Three-photon Rabi model with a Kerr term: can a converged truncation be trusted?

A doublet (σz = ±1, σ₊ = σ₋† = |↑⟩⟨↓|) couples to an untruncated oscillator a. In units of a's quantum,
H = a†a + 0.5σz + 0.0125a†²a² + 0.1(a³ + a†³)(σ₊ + σ₋).
Among the states that H connects to |2,↓⟩ (two quanta), the lowest level seems to settle when a few are kept. Is that plateau the sector's ground energy?

Bounds are rounded outwards (lower ones down, upper ones up). Gaps and percentages come from the printed numbers, and the percentage for the plateau is rounded up.

a³σ₊ annihilates |2,↓⟩, and a†³σ₊ and a†³σ₋ alternately generate |2,↓⟩, |5,↑⟩, |8,↓⟩, |11,↑⟩, |14,↓⟩, …. In this chain d(n) = ⟨n|H|n⟩ and β(n) = ⟨n−1|H|n⟩², counting sites from 0.
|6j+2,↓⟩: d(2j) = (6j+2) − 0.5 + 0.0125(6j+2)(6j+1) = 0.45j² + 6.225j + 1.525, β(2j) = 0.01(6j+2)(6j+1)(6j).
|6j+5,↑⟩: d(2j+1) = (6j+5) + 0.5 + 0.0125(6j+5)(6j+4) = 0.45j² + 6.675j + 5.75, β(2j+1) = 0.01(6j+5)(6j+4)(6j+3).
Thus d = 1.525, 5.75, 8.2, 12.875, 15.775, 20.9, 24.25, 29.825, … and β = 0, 0.6, 3.36, 9.9, 21.84, 40.8, 68.4, 106.26, ….

Cut after sites 1, 2, 3, 4, 6 and 8, the chain gives the upper bounds 1.3874653, 1.3706534, 1.3679090, 1.3674130, 1.3672873 and 1.3672800.

Further along, a flat wave of alternating sign has about this energy:
n | (d(n) + d(n+1))/2 | β(n+1) | β(n+2) | mean d minus both √β
2 | 10.5375 | 9.9 | 21.84 | 2.72
4 | 18.3375 | 40.8 | 68.4 | 3.68
10 | 47.1375 | 392.7 | 506.16 | 4.82
20 | 113.1375 | 2620.8 | 3006.96 | 7.11
40 | 312.6375 | 19065 | 20482.56 | 31.4
100 | 1451.1375 | 280941.6 | 289341.36 | 383
200 | 5148.6375 | 2203482.6 | 2236479.36 | 2169
400 | 19293.6375 | 17453364.6 | 17584155.36 | 10923

For any weight q > 0, a link can lower the energy by at most qψ(n)² + (β/q)ψ(n−1)², by a completed square. So H ≥ diag R, with R(n) = d(n) − q(n) − β(n+1)/q(n+1) and q(0) = 0. The weights q(2j) = 0.0125(6j+2)(6j+1) and q(2j+1) = 0.0125(6j+5)(6j+4) give, for n ≥ 1,
R(2j) = 0.45j² + 6.225j + 1.525 − 0.0125(6j+2)(6j+1) − 0.8(6j+3) = 1.2j − 0.9,
R(2j+1) = 0.45j² + 6.675j + 5.75 − 0.0125(6j+5)(6j+4) − 0.8(6j+6) = 1.2j + 0.7.
So the lowest energy is E ≥ R(0) = −0.875.

Now keep up to 11 sites exact. Beyond site 10, R(n) ≥ R(12) = 6.3 ≥ x = 1.36726, so there the pivots of H − x, eliminated inwards by p(n) = d(n) − x − β(n+1)/p(n+1), are at least q(n). From q(11) = 14.875, rounding down:
p(10): 42.53274 − 392.7/14.875 → 16.13274
p(9): 38.28274 − 297.6/16.13274 → 19.83578
p(8): 32.25774 − 219.24/19.83578 → 21.20498
p(7): 28.45774 − 156/21.20498 → 21.10097
p(6): 22.88274 − 106.26/21.10097 → 17.84695
p(5): 19.53274 − 68.4/17.84695 → 15.70015
p(4): 14.40774 − 40.8/15.70015 → 11.80903
p(3): 11.50774 − 21.84/11.80903 → 9.6583
p(2): 6.83274 − 9.9/9.6583 → 5.80771
p(1): 4.38274 − 3.36/5.80771 → 3.80419
p(0): 0.15774 − 0.6/3.80419 → 0.00001
All are positive, so E ≥ 1.36726. Each row below is a separate certificate, whose pivots keep more digits than the worked ones. With S = d(0) − E ≈ 0.158:
last site kept | lower (pivots) | upper (chain cut there) | gap/S | time
1 | 0.30 (tail) | 1.39 | 6.9 | 6 ms
2 | 0.31 | 1.38 | 6.8 | 5 ms
4 | 1.342 | 1.368 | 0.16 | 5 ms
6 | 1.36707 | 1.36729 | 0.0014 | 6 ms
8 | 1.3672710 | 1.3672800 | 5.7e-5 | 7 ms
10 | 1.36727869 | 1.36727931 | 3.9e-6 | 7 ms
(tail): set by the least R further out.

So the plateau is the lowest level, to within 0.0009% of S. The last trial state peaks on site 0, |2,↓⟩, with ⟨a†a⟩ ≈ 2.15 and ⟨σz⟩ ≈ −0.920 (uncertified). The first bound is short by 1419% of S.